A sum of squares for a p-wave superconductor on a graph of five sites and six bonds

The c are fermion operators, and n = c†c. The number of particles is free. Enclose the lowest eigenvalue E₀ of
  H = (c₂c₁ + c₃c₁ + c₃c₂ + c₄c₂ + c₄c₃ + c₅c₃ − 2c†₁c₂ − 2c†₁c₃ − 2c†₂c₃ − 2c†₂c₄ − 2c†₃c₄ − 2c†₃c₅ + h.c.)

Bounds are rounded outwards (lower ones down, upper ones up). Unless stated otherwise, percentages come from the rounded numbers as printed.

The aim is to write the energy as a constant plus squares A†A, whose means cannot be negative. H is unchanged by complex conjugation. Average the ground state over the group that this generates, and write ≃ between operators that then have equal means. Then H ≃ 2c₂c₁ + 2c₃c₁ + 2c₃c₂ + 2c₄c₂ + 2c₄c₃ + 2c₅c₃ − 4c†₁c₂ − 4c†₁c₃ − 4c†₂c₃ − 4c†₂c₄ − 4c†₃c₄ − 4c†₃c₅. Take
  A₁ = 8c₁ − 2c₂ − 5c₃ + 10c†₁ + 11c†₂ + 11c†₃ + 6c†₄ + 2c†₅
    A₁†A₁ = 382 − 36n₁ − 117n₂ − 96n₃ − 36n₄ − 4n₅ + (108c₂c₁ + 138c₃c₁ + 48c₄c₁ + 16c₅c₁ + 33c₃c₂ − 12c₄c₂ − 4c₅c₂ − 30c₄c₃ − 10c₅c₃ − 126c†₁c₂ − 150c†₁c₃ − 60c†₁c₄ − 20c†₁c₅ − 111c†₂c₃ − 66c†₂c₄ − 22c†₂c₅ − 66c†₃c₄ − 22c†₃c₅ − 12c†₄c₅ + h.c.) ≃ 382 − 36n₁ − 117n₂ − 96n₃ − 36n₄ − 4n₅ + 216c₂c₁ + 276c₃c₁ + 96c₄c₁ + 32c₅c₁ + 66c₃c₂ − 24c₄c₂ − 8c₅c₂ − 60c₄c₃ − 20c₅c₃ − 252c†₁c₂ − 300c†₁c₃ − 120c†₁c₄ − 40c†₁c₅ − 222c†₂c₃ − 132c†₂c₄ − 44c†₂c₅ − 132c†₃c₄ − 44c†₃c₅ − 24c†₄c₅
  A₂ = c†₃ + c†₅
    A₂†A₂ = 2 − n₃ − n₅ − (c†₃c₅ + h.c.) ≃ 2 − n₃ − n₅ − 2c†₃c₅
  A₃ = 6c₁ − 9c₂ − 5c₃ + 10c₄ + 3c₅ − 3c†₂ − 8c†₃ − 8c†₄ − 3c†₅
    A₃†A₃ = 146 + 36n₁ + 72n₂ − 39n₃ + 36n₄ − (18c₂c₁ + 48c₃c₁ + 48c₄c₁ + 18c₅c₁ − 57c₃c₂ − 102c₄c₂ − 36c₅c₂ − 120c₄c₃ − 39c₅c₃ + 6c₅c₄ + 54c†₁c₂ + 30c†₁c₃ − 60c†₁c₄ − 18c†₁c₅ − 21c†₂c₃ + 114c†₂c₄ + 36c†₂c₅ + 114c†₃c₄ + 39c†₃c₅ − 6c†₄c₅ + h.c.) ≃ 146 + 36n₁ + 72n₂ − 39n₃ + 36n₄ − 36c₂c₁ − 96c₃c₁ − 96c₄c₁ − 36c₅c₁ + 114c₃c₂ + 204c₄c₂ + 72c₅c₂ + 240c₄c₃ + 78c₅c₃ − 12c₅c₄ − 108c†₁c₂ − 60c†₁c₃ + 120c†₁c₄ + 36c†₁c₅ + 42c†₂c₃ − 228c†₂c₄ − 72c†₂c₅ − 228c†₃c₄ − 78c†₃c₅ + 12c†₄c₅
  A₄ = 3c₂ − 5c₃ + 3c₅ − 2c†₅
    A₄†A₄ = 4 + 9n₂ + 25n₃ + 5n₅ − (6c₅c₂ − 10c₅c₃ + 15c†₂c₃ − 9c†₂c₅ + 15c†₃c₅ + h.c.) ≃ 4 + 9n₂ + 25n₃ + 5n₅ − 12c₅c₂ + 20c₅c₃ − 30c†₂c₃ + 18c†₂c₅ − 30c†₃c₅
Let W = A₁†A₁ + 15A₂†A₂ + A₃†A₃ + 6A₄†A₄, and compare it with the energy term by term:
operator | coefficient in W | in 90H
c†₁c₂ | −252 − 108 = −360 | −360
c†₁c₃ | −300 − 60 = −360 | −360
c†₂c₃ | −222 + 42 + 6·(−30) = −360 | −360
c†₂c₄ | −132 − 228 = −360 | −360
c†₃c₄ | −132 − 228 = −360 | −360
c†₃c₅ | −44 + 15·(−2) − 78 + 6·(−30) = −332 | −360
c₂c₁ | 216 − 36 = 180 | 180
c₃c₁ | 276 − 96 = 180 | 180
c₃c₂ | 66 + 114 = 180 | 180
c₄c₂ | −24 + 204 = 180 | 180
c₄c₃ | −60 + 240 = 180 | 180
c₅c₃ | −20 + 78 + 6·20 = 178 | 180
n₁ | −36 + 36 = 0 | 0
c₄c₁ | 96 − 96 = 0 | 0
c₅c₁ | 32 − 36 = −4 | 0
n₂ | −117 + 72 + 6·9 = 9 | 0
c₅c₂ | −8 + 72 + 6·(−12) = −8 | 0
n₃ | −96 + 15·(−1) − 39 + 6·25 = 0 | 0
c†₁c₄ | −120 + 120 = 0 | 0
c†₁c₅ | −40 + 36 = −4 | 0
c†₂c₅ | −44 − 72 + 6·18 = −8 | 0
n₄ | −36 + 36 = 0 | 0
c†₄c₅ | −24 + 12 = −12 | 0
n₅ | −4 + 15·(−1) + 6·5 = 11 | 0
c₅c₄ | −12 | 0
1 | 382 + 15·2 + 146 + 6·4 = 582 | 0
So 90H ≃ W − 582 − 9n₂ − 11n₅ + 4c₅c₁ + 8c₅c₂ + 2c₅c₃ + 12c₅c₄ + 4c†₁c₅ + 8c†₂c₅ − 28c†₃c₅ + 12c†₄c₅. As ⟨W⟩ ≥ 0 and products of n's have means in [0, 1] and the other terms in [−½, ½], E₀ ≥ (−582 − 9 − 11 − 2 − 4 − 1 − 6 − 2 − 4 − 14 − 6)/90 = −641/90 ≥ −7.1223.

For an upper bound, take the state (unnormalized; a ket lists its sites' occupations, and its own creation operators stand in the order of those sites):
  |10000⟩ + 2|00100⟩ − |00010⟩ + 4|00001⟩ − 3|11100⟩ − 5|11001⟩ + 4|10110⟩ − 4|10101⟩ − 7|10011⟩ + 3|01110⟩ − 5|01011⟩ − 4|00111⟩ on sites 1, 2, 3, 4 and 5, with ⟨c†₁c₂⟩ = ⟨c†₂c₄⟩ = 47/187, ⟨c†₁c₃⟩ = 30/187, ⟨c†₂c₃⟩ = 40/187, ⟨c†₃c₄⟩ = 26/187, ⟨c†₃c₅⟩ = 6/17, ⟨c₂c₁⟩ = ⟨c₄c₂⟩ = −26/187, ⟨c₃c₁⟩ = −20/187, ⟨c₃c₂⟩ = −6/187, ⟨c₄c₃⟩ = −12/187, ⟨c₅c₃⟩ = −8/187
This gives −8·(47/187) − 4·(30/187) − 4·(40/187) − 4·(26/187) − 4·(6/17) = −1024/187 from the hopping and 4·(−26/187) + 2·(−20/187) + 2·(−6/187) + 2·(−12/187) + 2·(−8/187) = −196/187 from the pairing. So ⟨H⟩ = −1220/187 ≤ −6.5240.

Hence −7.1223 ≤ E₀ ≤ −6.5240, a gap of 9.2% of the energy that the trial state gains by hopping and pairing (6.524). Numerically (uncertified) E₀ ≈ −6.6175, so the lower bound has 84% of the slack. Of the unrounded lower bound's slack in the ground state, in shares rounded to add up, the squares in turn hold 1%, 4%, 6%, 17%, and the leftover terms 72%.